Certified bond orders and spin densities of m-xylylene in the Hubbard model

The molecule is C₈H₈, with the SMILES [CH2]c1cccc([CH2])c1. Its eight carbons, numbered in that order, have one π orbital each, and the eight bonds are 1–2–…–7, 2–8 and 6–8. The Hamiltonian is H = −t Σ hᵢⱼ + U Σ nᵢ↑nᵢ↓, where hᵢⱼ = Σσ (c†ᵢσ cⱼσ + h.c.) hops along a bond. Here t = 1 and U = 2, so energies are in units of t.

Consider the lowest state of this finite lattice model with eight π electrons and total spin S = Sᶻ = 1, or the equal mixture if there are several. We bound its expectation values of 12 local operators X, such as h₃₄, Sᶻ₁, n₁↑n₁↓ and S₃·S₄. A bond's order is ⟨hᵢⱼ⟩/2.

Bounds are rounded outwards (lower ones down, upper ones up). Ratios and percentages come from the printed numbers.

The Hückel levels are ±2.175, ±1.414, ±1.126 and 0 (twice), so eight free electrons leave an open shell, with two in the two orbitals at 0. A Lanczos vector of spin 1 over 3136 determinants shows that the lowest triplet has ⟨H⟩ ≤ −6.4136, against −6.0509 for the best determinant found, a correlation energy of 0.3627. So that triplet's ⟨X⟩ lies between the least and greatest values over all moments that obey its ceiling on ⟨H⟩, make ⟨A†B⟩ a positive semidefinite matrix, and have ⟨A†Z⟩ = 0 for Z = Σnᵢ − 8 and the total Sᶻ − 1 and S⁺. They are also invariant under particle–hole conjugation and the symmetry (1↔7, 2↔6, 3↔5). A and B run over 1, cᵢσ, nᵢ, nᵢ↑nᵢ↓, cᵢ↑cᵢ↓ and the spins Sᵢ and the families below, together with adjoints, spin-rotated images and i ↔ j.

level | added | moments | ⟨H⟩ ≥ | room under the ceiling | room/correlation energy | seconds for all X
1 | nᵢ↓cᵢ↑ on the 8 atoms | 180 | −6.6275 | 0.2139 | 59% | 1.5
2 | Sᶻᵢcⱼ↑ + S⁻ᵢcⱼ↓ on the 8 bonds; Sᶻᵢcₖ↑ + S⁻ᵢcₖ↓ on the 10 pairs i, k two bonds apart | 689 | −6.4782 | 0.0646 | 18% | 14
3 | nᵢcⱼ↑ on the 8 bonds; c†ⱼ↓cᵢ↑cᵢ↓ on the 8 bonds; c†c and cc on all 28 pairs (the D, Q and G conditions) | 1948 | −6.4390 | 0.0254 | 7.0% | 130
4 | stationarity conditions, ⟨[H, A†B]⟩ = 0, true of any eigenstate, for A and B of the form cᵢ↑ or nᵢ↓cᵢ↑ | 1948 | −6.4363 | 0.0227 | 6.3% | 120

Each end of each interval on ⟨X⟩ has its own verified certificate.

X | free electrons | level 1 | level 2 | level 3 | level 4 | symmetry-averaged trial state
h₁₂ | 1.257 | [0.58, 1.51] | [0.80, 1.34] | [0.915, 1.251] | [1.043, 1.130] | 1.091
h₂₃ | 1.010 | [0.59, 1.38] | [0.79, 1.23] | [0.876, 1.147] | [0.977, 1.054] | 1.016
h₂₈ | 1.100 | [0.64, 1.32] | [0.87, 1.24] | [0.951, 1.183] | [1.047, 1.106] | 1.081
h₃₄ | 1.348 | [0.87, 1.40] | [1.11, 1.35] | [1.174, 1.322] | [1.232, 1.281] | 1.265
h₃₄ − h₂₃ | 0.338 | [−0.36, 0.72] | [−0.04, 0.51] | [0.070, 0.410] | [0.194, 0.292] | 0.249
Sᶻ₁ | 0.292 | [0.11, 0.46] | [0.246, 0.418] | [0.293, 0.393] | [0.330, 0.361] | 0.350
Sᶻ₂ | 0.000 | [−0.20, 0.14] | [−0.148, 0.037] | [−0.1035, −0.0230] | [−0.0764, −0.0536] | −0.0682
Sᶻ₃ | 0.125 | [−0.08, 0.31] | [0.03, 0.25] | [0.092, 0.206] | [0.132, 0.169] | 0.152
n₁↑n₁↓ | 0.165 | [0.024, 0.172] | [0.054, 0.136] | [0.0689, 0.1202] | [0.0889, 0.0991] | 0.0949
n₂↑n₂↓ | 0.250 | [0.114, 0.264] | [0.154, 0.223] | [0.1673, 0.2111] | [0.1857, 0.1970] | 0.1925
S₂·S₃ | −0.096 | [−0.58, 0.58] | [−0.253, −0.081] | [−0.217, −0.116] | [−0.190, −0.138] | −0.161
S₃·S₄ | −0.170 | [−0.60, 0.60] | [−0.321, −0.184] | [−0.297, −0.219] | [−0.274, −0.235] | −0.254

Level 2 proves that the interaction lowers ⟨n₁↑n₁↓⟩ and that the interaction lowers ⟨S₃·S₄⟩. Level 3 proves that bond 3–4 has a higher order than 2–3 and that the spin density on atom 2 is negative. Subtracting level 4's intervals of h₃₄ and h₂₃ would give [0.178, 0.304], 1.29 times as wide as bounding the difference itself. Stationarity narrows the intervals by 49% for S₂·S₃ up to 80% for n₁↑n₁↓.

A worse trial state raises the ceiling. At level 3 the interval for h₂₃ then grows like this:

ceiling raised by | room | interval | width/√room
0 | 0.0254 | [0.876, 1.147] | 1.7
0.03 | 0.0554 | [0.805, 1.206] | 1.7
0.08 | 0.1054 | [0.720, 1.271] | 1.7
0.4 | 0.4254 | [0.390, 1.489] | 1.7

From the first row to the third, the width goes as the room to the power 0.50, near the ½ expected if the least energy at fixed ⟨X⟩ is quadratic in ⟨X⟩.